The 6hφ level of FH⁹⁺ at R = 4 bohr

An electron in ℝ³ has H = −½Δ − 9/r_A − 1/r_B in atomic units, with A and B fixed 4 apart. In ξ = (r_A+r_B)/4 and η = (r_B−r_A)/4, 6hφ has axial angular momentum m = 3, no node in ξ and 2 nodes in η. We enclose the 6hφ eigenvalue E.

Bounds are rounded outwards (lower ones down, upper ones up). Gaps and percentages come from the printed numbers, unless stated otherwise.

At R = 0 the level is the 6h state of charge 10, at −25/18. 4fφ, 5gφ and 6hφ never cross, so at large R they end at −81/32 (n = 4 on A), −81/50 (n = 5 on A) and −9/8 (n = 6 on A), 6hφ with parabolic numbers n₁ = 0, n₂ = 2.

With E = −(1/8)p², 2r_Ar_B(H−E) splits into
X = −∂(ξ²−1)∂ + 9/(ξ²−1) + p²(ξ²−1) − 40ξ on ξ > 1 and Y = −∂(1−η²)∂ + 9/(1−η²) + p²(1−η²) − 32η on |η| < 1.
Let α be X's lowest eigenvalue, and β Y's third. Both grow with p, and they cancel at the p of 6hφ. So any p and λ with α ≥ λ ≥ −β prove E ≥ −(1/8)p², and the reverse inequalities prove the reverse.

For a lower bound take p = 3.31 and λ = −37, and put ν = 40/2p = 2000/331 and x = 6.62(ξ−1). Expand in Laguerre functions, f = x^(3/2) e^(−x/2) Σ cₖLₖ⁽³⁾(x), whose squared norms go as the binomials C(k+3,3). X is the diagonal 13.24(k+2) − ν(ν−1) − 40, plus D†D with D = x d/dx + x/2 − 1669/331, minus 29.79/(x+13.24). D†D is a sum of squares that link neighbouring k. The last term is −9/4 plus more squares, since f²x/(x+13.24) is the minimum of (f−d)² + xd²/13.24 over a second series d with coefficients dₖ. Dropping the squares that reach k ≥ 3 can only lower X + 37. It leaves a diagonal tail ≥ 30.4 and this form, exact in the proof and rounded here:
−9.237c₀² + 16.01c₁² + 172.4c₂² + (3.542c₀ + 4c₁)² + 4(2.542c₁ + 5c₂)² + 2.25(c₀ − d₀)² + 9(c₁ − d₁)² + 22.5(c₂ − d₂)² + 0.6798(d₀ − d₁)² + 3.399(d₁ − d₂)².
Gaussian elimination, here and below on the exact form, gives the pivots 2.93 (d₀), 3.83 (c₀), 12.8 (d₁), 10.6 (c₁), 24.7 (d₂), 43.5 (c₂). Each negative one counts an eigenvalue under λ, and with no negative pivot, α ≥ −37.

On series Σ (2l+1)uₗPₗ⁽³⁾(η) of associated Legendre functions, Y − 37 has the form Σ C(l+3,6)[(2l+1)(l²+l−69)uₗ² + 32(l+4)(uₗ−uₗ₊₁)² + 10.9561(l+4)(l+5)(uₗ−uₗ₊₂)²/(2l+3)]. Dropping the squares that reach l ≥ 11 leaves a tail ≥ 63 and this symmetric 8×8 band matrix:
l | diagonal | to l+1 | to l+2 | pivot
3 | −106.8 | −224 | −68.17 | −107
4 | −569.0 | −1792 | −502.0 | −99.3
5 | 35.97 | −8064 | −2124 | 27458
6 | 12711 | −26880 | −6749 | 15245
7 | 79839 | −73920 | −17865 | 32354
8 | 323198 | −177408 | −41559 | 92624
9 | 948333 | −384384 | – | 392929
10 | 1.903×10⁶ | – | – | 1.29×10⁶
With 2 negative pivots, β ≥ 37 and E ≥ −(1/8)(3.31)² ≥ −1.370.

For an upper bound keep every square, but set the coefficients with k ≥ 3 or l ≥ 11 to zero, which can only raise α and β. At p = 3.29, λ = −37.2 and ν = 2000/329, X + 37.2 gives
−9.606c₀² + 14.22c₁² + 167.1c₂² + (3.579c₀ + 4c₁)² + 4(2.579c₁ + 5c₂)² + 10(1.579c₂)² + 2.25(c₀ − d₀)² + 9(c₁ − d₁)² + 22.5(c₂ − d₂)² + 0.6839(d₀ − d₁)² + 3.419(d₁ − d₂)² + 10.26d₂²,
which is about −3.7 at (d₀, c₀, d₁, c₁, d₂, c₂) = (12, 17, −2, −5, 0, 1), so α < −37.2. Y − 37.2 gives Σ C(l+3,6)[(2l+1)(l²+l−69.2)uₗ² + 32(l+4)(uₗ−uₗ₊₁)² + 10.8241(l+4)(l+5)(uₗ−uₗ₊₂)²/(2l+3)]:
l | diagonal | to l+1 | to l+2 | pivot
3 | −109.1 | −224 | −67.35 | −109
4 | −587.7 | −1792 | −495.9 | −128
5 | −52.04 | −8064 | −2098 | 21430
6 | 12405 | −26880 | −6668 | 14209
7 | 78968 | −73920 | −17650 | 27305
8 | 321046 | −177408 | −41059 | 43207
9 | 1.031×10⁶ | −384384 | – | −240828
10 | 2.834×10⁶ | – | – | 4.32×10⁶
With 3 negative pivots, β < 37.2 and E < −1.353.

Keeping N Laguerre and L Legendre terms, and tuning p, gives these bounds on E. The spreads are the distances between the two bounds on α, and on β, at the true p.
N | L | α spread | β spread | lower | upper | gap/(−E) | time
0 | 0 | – | – | −5.08 | none | – | 7 ms
2 | 4 | 2 | 17 | −2.08 | −1.21 | 64% | 8 ms
2 | 6 | 2 | 4 | −1.51 | −1.33 | 13% | 8 ms
3 | 8 | 0.04 | 0.05 | −1.3611 | −1.3581 | 0.22% | 8 ms
4 | 10 | 0.0001 | 0.0002 | −1.3586591 | −1.3586503 | 0.00065% | 8 ms
5 | 12 | 1×10⁻⁷ | 2×10⁻⁷ | −1.358651685 | −1.358651673 | 8.8×10⁻⁷% | 8 ms
The first row, with no squares, solves 8p + 20/p − 400/p² = 44.25. With long cuts but one whole group of squares omitted, the bound is −2.98 without 32(1−η) (119% too low), −1.74 without p²(1−η²) (28% too low), −1.61 without D†D (18% too low) and −1.382 without the differences of the dₖ (1.7% too low).

Uncertified, the eigenfunctions of X and Y for 6hφ have ⟨ξ⟩ = 1.995, ⟨ξ²⟩ = 4.178, ⟨η⟩ = 0.079 and ⟨η²⟩ = 0.260. So ⟨1/r_A⟩ = (1/2)(1.995 + 0.079)/(4.178 − 0.260) = 0.265, ⟨1/r_B⟩ = (1/2)(1.995 − 0.079)/(4.178 − 0.260) = 0.245. Their unrounded values give ⟨−½Δ⟩ = 1.27 and, by the virial theorem, dE/dR = 0.023.

Changing B's charge at R = 4, cuts that reach a gap of 0.01% before rounding give:
Z_B | p | N | L | E
0 | 3.0 | 4 | 10 | [−1.1251, −1.1249]
0.25 | 3.1 | 4 | 10 | [−1.1815, −1.1814]
0.5 | 3.1 | 4 | 9 | [−1.2393, −1.2391]
0.75 | 3.2 | 4 | 9 | [−1.2984, −1.2982]
1 | 3.3 | 4 | 9 | [−1.3588, −1.3586]
1.25 | 3.4 | 4 | 9 | [−1.4206, −1.4204]
1.5 | 3.4 | 4 | 9 | [−1.4838, −1.4836]